The ground-state spin of Mn₆Cr₂ as a triply bridged double cubane

Sites 1, 8 are Cr³⁺ (s = 3/2); sites 2…7 are Mn²⁺ (s = 5/2). H = Σ J Sᵢ·Sⱼ over 15 bonds (model values, cm⁻¹):
J = 8 on 1–2, 1–3, 1–4, 5–8, 6–8, 7–8
J = 4 on 2–7, 3–6, 4–5
J = 3 on 2–3, 2–4, 3–4, 5–6, 5–7, 6–7
Without diagonalizing, which total spin from 0 to 18 has the least energy E(S)? M is the total Sᶻ.

Bounds are rounded outwards (lower ones down, upper ones up). Differences and the percentage come from the printed bounds.

Lieb–Mattis fails on the loop 1–2–3–1, with its 3 antiferromagnetic bonds. A best collinear state turns 2, 3, 5, 8 down and frustrates 1–4, 2–3, 5–8, 6–7, for an energy −367.5 + 2×97.5 = −172.5 and |M| = 0.

S(A) sums the spins on the sites A, and a ⊗ b → c gives the sizes of two spins and of their sum. In a coupled state Sᵢ acts as gᵢS(A) (projection theorem), with g = 1 at first. Joining A to B adds the energy K times the product S(A)·S(B), where K = Σ J gᵢgⱼ over the bonds between them:
  Align S(2,3) to 5: g = 1/2, inner bonds 3×6.25 = 18.75.
  Align S(6,7) to 5: g = 1/2, inner bonds 3×6.25 = 18.75.
  S₁ with S(2,3), 3/2 ⊗ 5 → 7/2: product (15.75 − 3.75 − 30)/2 = −9, K = 2×8×(1/2) = 8, energy −72; g scales by (3.75 − 9)/15.75 = −1/3 and 4/3.
  S(6,7) with S₈, 5 ⊗ 3/2 → 7/2: product (15.75 − 30 − 3.75)/2 = −9, K = 2×8×(1/2) = 8, energy −72; g scales by (30 − 9)/15.75 = 4/3 and −1/3.
  S₄ with S(6,7,8), 5/2 ⊗ 7/2 → 6: product (42 − 8.75 − 15.75)/2 = 8.75, K = 0, energy 0; g scales by (8.75 + 8.75)/42 = 5/12 and 7/12.
  S(4,6,7,8) with S₅, 6 ⊗ 5/2 → 7/2: product (15.75 − 42 − 8.75)/2 = −17.5, K = 4×(5/12) + 2×3×(7/18) + 8×(−7/36) = 22/9, energy −385/9; g scales by (42 − 17.5)/15.75 = 14/9 and −5/9.
  S(1,2,3) with S(4…8), 7/2 ⊗ 7/2 → 0: product (0 − 15.75 − 15.75)/2 = −15.75, K = 8×(−1/3)×(35/54) + 2×3×(35/54)×(2/3) + 2×4×(49/81)×(2/3) = 994/243, energy −3479/54.
So min E ≤ 2×18.75 − 2×72 − 385/9 − 3479/54 = −5770/27, with S = 0. A matrix-product state certifies E(0) ≤ −228.66. Any sector with a lower bound above that is out.

Split H − 33.6M into solvable pieces, whose minima add up to a lower bound. M′ is a piece's own M:
  0.4 S₁·S₂ − 0.8M′ is least at 3/2 ⊗ 5/2 → 1: 0.4×(−5.25) − 0.8×1 = −2.9; likewise S₁·S₃, S₁·S₄, S₅·S₈, S₆·S₈ and S₇·S₈
  4 S₂·S₇ − 12M′ is least at 5/2 ⊗ 5/2 → 2: 4×(−5.75) − 12×2 = −47; likewise S₃·S₆ and S₄·S₅
  1.6 S₁·S(2,3,4) is least at 3/2 ⊗ 15/2 → 6: 1.6×(−12.75) = −20.4; likewise S₈·S(5,6,7)
  1.5 S(1,2,3)² − 10.4M′ is least at spin 5/2: 1.5×8.75 − 10.4×(5/2) = −12.875; likewise S(1,2,4)², S(1,3,4)², S(5,6,8)², S(5,7,8)² and S(6,7,8)²
Bonds in several pieces get their full J: 2×3 + 1.6 + 0.4 = 8 on 1–2 (and bonds equivalent by symmetry). The pieces' fields total 3×10.4 + 3×0.8 = 33.6 on 1, 8; 12 + 2×10.4 + 0.8 = 33.6 on 2…7. Subtract the squares' s(s+1) terms, 191.25. The sum is −6×2.9 − 3×47 − 2×20.4 − 6×12.875 − 191.25 = −467.7, so at M = S, E(S) ≥ −467.7 + 33.6S. That reaches −228.66 at S ≈ 7.11, and excludes S ≥ 8.

A moment bound minimizes ⟨H⟩ requiring only ⟨O†O⟩ ≥ 0 for spin polynomials O of a given degree (at degree 3, scalars and vectors on connected sites), and that S² acts as S(S+1) in the moments used. Optimality adds two facts about a sector's lowest state: ⟨[H, Sᵢ·Sⱼ×Sₖ]⟩ = 0, and ⟨[O, [H, O]]⟩ ≥ 0 for O = Σ c Sᵢ·Sⱼ. Certified bounds on E(S) (costs are for S = 0), with a dash where one wasn't run:
S | multiplets | degree 1 (6 moments, <0.1 s) ≥ | degree 2 (59, <0.1 s) ≥ | + optimality (59, 0.1 s) ≥ | + degree 3 (305, 1 s) ≥ | trial ≤
0 | 1476 | −263.76 | −233.31 | −232.08 | −229.34 | −228.66
1 | 4240 | −261.17 | −230.73 | −229.57 | −226.83 | −224.29
2 | 6480 | −256.00 | −225.41 | – | – | –
3 | 7960 | −248.24 | −217.40 | – | – | –
4 | 8584 | −237.90 | −206.72 | – | – | –
5 | 8401 | −224.97 | – | – | – | –
6 | 7575 | −209.45 | – | – | – | –
7 | 6340 | −191.35 | – | – | – | –
The spins not listed are already excluded.

Degree 1 removes S = 5, 6 and 7; degree 2 removes S = 2, 3 and 4; optimality removes none; degree 3 removes S = 1. E(0) is enclosed to 0.68 cm⁻¹ (0.30% of 228.66). So the ground state has S = 0, as the collinear state suggests. The lowest level of another spin lies between −226.83 + 228.66 = 1.83 and −224.29 + 229.34 = 5.05 cm⁻¹ higher.

Uncertified, symmetrized ⟨Sᵢ·Sⱼ⟩ at S = 0 in the last relaxation (trial state in brackets), for one bond of each symmetry class: −2.51 (−2.51) on 1–2, −0.75 (−0.71) on 2–3, −7.95 (−7.95) on 2–7.